Temple–Kato bounds from the top down for a particle on the 4-sphere

(a) A particle on the unit 4-sphere has H = −∇² + V with V = −cos²θ − (1/2) cos³θ (ħ²/2m = 1), where θ is the angle from a pole. E₀ < E₁ < … are its levels among functions of θ alone. Starting from a crude lower bound on E₂, enclose E₁ and then E₀.
(b) As in (a), with V = −cos²θ − cos³θ.
(c) As in (a), with V = −cos²θ − 4 cos³θ.

Bounds are rounded outwards (lower ones down, upper ones up), and energy variances are rounded up. Gaps and percentages come from the rounded numbers as printed.

(a) Here ∇²ψ = ψ″ + 3ψ′ cot θ, with weight sin³θ. With c = cos θ ∈ [−1, 1], V = −c³/2 − c².

Without V, level n is n(n + 3). Since
  V + 3/2 = −c³/2 − c² + 3/2 = (1 − c)[(1/2)(c + 3/2)² + 3/8] ≥ 0
min–max gives E₂ ≥ 10 − 3/2 = 17/2.

Write η for a state's mean energy and σ² for its variance. For χ = c, (H − 4)χ = −c⁴/2 − c³. Averaging over the normalized measure, ⟨cⁿ⁺²⟩/⟨cⁿ⟩ = (n + 1)/(n + 5) and odd moments vanish, so ⟨c²⟩ = 1/5, ⟨c⁴⟩ = 3/35, ⟨c⁶⟩ = 1/21 and ⟨c⁸⟩ = 1/33. Then
  ‖χ‖² = ⟨c²⟩ = 1/5
  (χ, (H − 4)χ) = ⟨−c⁵/2 − c⁴⟩ = −3/35
  ‖(H − 4)χ‖² = ⟨c⁸/4 + c⁷ + c⁶⟩ = 1/132 + 1/21 = 17/308
so η₁ = 4 + (−3/35)/(1/5) = 25/7 and σ₁² = (17/308)/(1/5) − (3/7)² = 199/2156. As (H − E₁)(H − 17/2) ≥ 0, E₁ ≥ 25/7 − (199/2156)/(17/2 − 25/7) = 5393/1518 > 3.5527.

Now E₁ ≥ 7/2 serves in Temple's inequality for the lowest level. For ψ = 1, Hψ = −c³/2 − c². With the same moments,
  (ψ, Hψ) = ⟨−c³/2 − c²⟩ = −1/5
  ‖Hψ‖² = ⟨c⁶/4 + c⁵ + c⁴⟩ = 1/84 + 3/35 = 41/420
so η = −1/5 and σ² = 41/420 − (1/5)² = 121/2100. Thus E₀ ≥ −1/5 − (121/2100)/(7/2 + 1/5) = −335/1554 > −0.2156.

Since E₀ ≤ −1/5, also (H + 1/5)(H − E₁) ≥ 0, and χ gives Kato's E₁ ≤ 25/7 + (199/2156)/(25/7 + 1/5) = 20885/5808 < 3.5960.

So −0.2156 ≤ E₀ ≤ −0.2000, a gap of 1.2% of the zero-point energy (1.29). Numerically (uncertified) E₀ ≈ −0.20753. On the same scale the lower bound misses it by 0.63%, and the upper by 0.58%. The interval 3.5527 ≤ E₁ ≤ 3.5960, around the numerical 3.56571, is 1.1% of the numerical spacing.

(b) With c = cos θ ∈ [−1, 1], V = −c³ − c².

Without V, level n is n(n + 3). Since
  V + 2 = −c³ − c² + 2 = (1 − c)[(c + 1)² + 1] ≥ 0
min–max gives E₂ ≥ 10 − 2 = 8.

For χ = −1/15 + c + c²/6, (H − 4)χ = −c⁵/6 − 7c⁴/6 − 14c³/15 + 16c²/15 − 1/15. Averaging over the normalized measure, ⟨cⁿ⁺²⟩/⟨cⁿ⟩ = (n + 1)/(n + 5) and odd moments vanish, so ⟨c²⟩ = 1/5, ⟨c⁴⟩ = 3/35, ⟨c⁶⟩ = 1/21, ⟨c⁸⟩ = 1/33 and ⟨c¹⁰⟩ = 3/143. Then
  ‖χ‖² = ⟨c⁴/36 + c³/3 + 44c²/45 − 2c/15 + 1/225⟩ = 1/420 + 44/225 + 1/225 = 17/84
  (χ, (H − 4)χ) = ⟨−c⁷/36 − 13c⁶/36 − 59c⁵/45 − 61c⁴/90 + 254c³/225 − 37c²/450 − c/15 + 1/225⟩ = −13/756 − 61/1050 − 37/2250 + 1/225 = −8249/94500
  ‖(H − 4)χ‖² = ⟨c¹⁰/36 + 7c⁹/18 + 301c⁸/180 + 82c⁷/45 − 364c⁶/225 − 443c⁵/225 + 97c⁴/75 + 28c³/225 − 32c²/225 + 1/225⟩ = 1/1716 + 301/5940 − 52/675 + 97/875 − 32/1125 + 1/225 = 45853/750750
so η₁ = 4 + (−8249/94500)/(17/84) = 68251/19125 and σ₁² = (45853/750750)/(17/84) − (8249/19125)² < 0.116. As (H − E₁)(H − 8) ≥ 0, E₁ ≥ 68251/19125 − 0.116/(8 − 68251/19125) > 3.5425.

Now E₁ ≥ 7/2 serves in Temple's inequality for the lowest level. For ψ = 1 + c/8 + c²/8, Hψ = −c⁵/8 − c⁴/4 − 9c³/8 + c²/4 + c/2 − 1/4. With the same moments,
  ‖ψ‖² = ⟨c⁴/64 + c³/32 + 17c²/64 + c/4 + 1⟩ = 3/2240 + 17/320 + 1 = 1181/1120
  (ψ, Hψ) = ⟨−c⁷/64 − 3c⁶/64 − 19c⁵/64 − 23c⁴/64 − 33c³/32 + 9c²/32 + 15c/32 − 1/4⟩ = −1/448 − 69/2240 + 9/160 − 1/4 = −127/560
  ‖Hψ‖² = ⟨c¹⁰/64 + c⁹/16 + 11c⁸/32 + c⁷/2 + 65c⁶/64 − 3c⁵/4 − 15c⁴/16 + 13c³/16 + c²/8 − c/4 + 1/16⟩ = 3/9152 + 1/96 + 65/1344 − 9/112 + 1/40 + 1/16 = 3979/60060
so η = (−127/560)/(1181/1120) = −254/1181 and σ² = (3979/60060)/(1181/1120) − (254/1181)² < 0.0166. Thus E₀ ≥ −254/1181 − 0.0166/(7/2 + 254/1181) > −0.2196.

Since E₀ ≤ −254/1181, also (H + 254/1181)(H − E₁) ≥ 0, and χ gives Kato's E₁ ≤ 68251/19125 + 0.116/(68251/19125 + 254/1181) < 3.5994.

So −0.2196 ≤ E₀ ≤ −0.2150, a gap of 0.26% of the zero-point energy (1.78). Numerically (uncertified) E₀ ≈ −0.21602. On the same scale the lower bound misses it by 0.20%, and the upper by 0.057%. The interval 3.5425 ≤ E₁ ≤ 3.5994, around the numerical 3.56029, is 1.5% of the numerical spacing.

(c) With c = cos θ ∈ [−1, 1], V = −4c³ − c².

Without V, level n is n(n + 3). Since
  V + 5 = −4c³ − c² + 5 = (1 − c)[4(c + 5/8)² + 55/16] ≥ 0
min–max gives E₂ ≥ 10 − 5 = 5.

For χ = −1/4 + c + c²/2, (H − 3)χ = −2c⁵ − 9c⁴/2 + 15c²/4 + c − 1/4. Averaging over the normalized measure, ⟨cⁿ⁺²⟩/⟨cⁿ⟩ = (n + 1)/(n + 5) and odd moments vanish, so ⟨c²⟩ = 1/5, ⟨c⁴⟩ = 3/35, ⟨c⁶⟩ = 1/21, ⟨c⁸⟩ = 1/33 and ⟨c¹⁰⟩ = 3/143. Then
  ‖χ‖² = ⟨c⁴/4 + c³ + 3c²/4 − c/2 + 1/16⟩ = 3/140 + 3/20 + 1/16 = 131/560
  (χ, (H − 3)χ) = ⟨−c⁷ − 17c⁶/4 − 4c⁵ + 3c⁴ + 17c³/4 − c²/16 − c/2 + 1/16⟩ = −17/84 + 9/35 − 1/80 + 1/16 = 11/105
  ‖(H − 3)χ‖² = ⟨4c¹⁰ + 18c⁹ + 81c⁸/4 − 15c⁷ − 151c⁶/4 − 8c⁵ + 261c⁴/16 + 15c³/2 − 7c²/8 − c/2 + 1/16⟩ = 12/143 + 27/44 − 151/84 + 783/560 − 7/40 + 1/16 = 1115/6006
so η₁ = 3 + (11/105)/(131/560) = 1355/393 and σ₁² = (1115/6006)/(131/560) − (176/393)² < 0.594. As (H − E₁)(H − 5) ≥ 0, E₁ ≥ 1355/393 − 0.594/(5 − 1355/393) > 3.065.

Now E₁ ≥ 3 serves in Temple's inequality for the lowest level. For ψ = 1 + c/2, Hψ = −2c⁴ − 9c³/2 − c² + 2c. With the same moments,
  ‖ψ‖² = ⟨c²/4 + c + 1⟩ = 1/20 + 1 = 21/20
  (ψ, Hψ) = ⟨−c⁵ − 17c⁴/4 − 5c³ + 2c⟩ = −51/140
  ‖Hψ‖² = ⟨4c⁸ + 18c⁷ + 97c⁶/4 + c⁵ − 17c⁴ − 4c³ + 4c²⟩ = 4/33 + 97/84 − 51/35 + 4/5 = 953/1540
so η = (−51/140)/(21/20) = −17/49 and σ² = (953/1540)/(21/20) − (17/49)² < 0.469. Thus E₀ ≥ −17/49 − 0.469/(3 + 17/49) > −0.488.

Since E₀ ≤ −17/49, also (H + 17/49)(H − E₁) ≥ 0, and χ gives Kato's E₁ ≤ 1355/393 + 0.594/(1355/393 + 17/49) < 3.605.

So −0.488 ≤ E₀ ≤ −0.346, a gap of 3.1% of the zero-point energy (4.61). Numerically (uncertified) E₀ ≈ −0.3878. On the same scale the lower bound misses it by 2.2%, and the upper by 0.91%. The interval 3.065 ≤ E₁ ≤ 3.605, around the numerical 3.4574, is 14% of the numerical spacing. Note that η₁ ≈ 3.4478 lies below E₁, so it is no upper bound.